Ground state of 14 particles with the Yukawa repulsion exp(−2r)/r on a ring torus

14 identical classical particles lie on the torus (ρ − 1.5)² + z² = 1 (ρ is the distance from the z axis). Each of the 91 pairs adds v = exp(−2r)/r, with r the straight-line distance. Enclose the lowest energy E₀ over all configurations.

Bounds are rounded outwards (lower ones down, upper ones up). Gaps come from the printed bounds.

The tangent in r² at r = 3.67 gives v ≥ 0.00091433 − 5.4755×10⁻⁵r² (rounded outwards). All points lie in a ball of squared radius 6.25, so Σ_pairs r² ≤ 1225, and E₀ ≥ 0.016. A regular 14-gon at ρ = 2.5 has the distances 1.113, 2.169, 3.117, 3.909, 4.505, 4.875, 5. Unrounded, they give v = 0.0971, 0.00602, 0.000629, 0.000103, 2.71×10⁻⁵, 1.20×10⁻⁵, 9.08×10⁻⁶, so E₀ ≤ 1.46.

The best of 600 numerical descents (point group C2), with its particles grouped by place on the meridian, and with distances and energies from the unrounded positions:
particles | ρ | z | azimuths φ (°) | nearest r | Σv within
2 | 1.34 to 1.36 | 0.989 | 92 221 | 1.79 to 1.85 | 0.00318
10 | 1.79 to 2.5 | −0.96 to 0.96 | 0 16 47 82 124 168 208 253 294 329 | 1.79 to 1.86 | 0.16938
2 | 1.34 to 1.36 | −0.989 | 156 284 | 1.79 to 1.85 | 0.00318
Pairs between rows add 0.09457 (1 with 2), 0.00969 (1 with 3), 0.09457 (2 with 3). The total, verified and rounded up, gives E₀ ≤ 0.3746.

Let K(x, x′) = Σ_m K_m(s, s′) cos m(φ − φ′), s being the place on the meridian. If each K_m is a positive semidefinite form in a few functions of s, then Σ_ij K, with i = j included, is a sum of squares. Subtracting it and sharing the one-body terms among the pairs gives E₀ ≥ 91 min [v − 2K(x, x′) + W(x) + W(x′)] with W = −K(x, x)/13. With functions adapted to the trial configuration above, a semidefinite program picks K at sampled positions, and the minimum is then bounded rigorously on small cells that cover all positions. Its dual, the relaxed optimum, is a pair distribution that no configuration need have. The table gives its (uncertified) particle count and mean z in zones cut midway between the rows above. Gaps are relative to 14a|v′(a)| = 0.937, with a = 1.82 the median nearest distance.
functions for m = 0, 1, … | relaxed optimum | lower bound | gap | seconds
4 2 1 | 0.03 at 0.86, 13.95 at ≈0, 0.02 at −0.8 | 0.098 | 30% | 3.9
4 3 2 1 1 | 1.27 at 0.96, 11.55 at −0.02, 1.18 at −0.96 | 0.260 | 12% | 4.4
6 5 4 3 2 1 | 1.43 at 0.92, 11.4 at −0.02, 1.17 at −0.91 | 0.3442 | 3.2% | 4.9
10 7 6 5 4 3 2 2 1 | 1.85 at 0.96, 10.31 at ≈0, 1.84 at −0.95 | 0.3627 | 1.3% | 5.8
12 11 9 8 7 6 5 4 3 3 2 1 | 2.04 at 0.97, 9.94 at ≈0, 2.02 at −0.97 | 0.3683 | 0.67% | 15

Of the best kernel's gap of 0.0063 (with shares from unrounded values), 35% is the trial's Σ_ij K, led by m = 1 (14%), m = 5 (4%), m = 3 (4%) and m = 0 (4%). Passing from sampled positions to whole cells loses 7%, and the rest is pairs above the minimum.

In all, 0.3683 ≤ E₀ ≤ 0.3746, a gap of 0.67% against the tangent's 38%.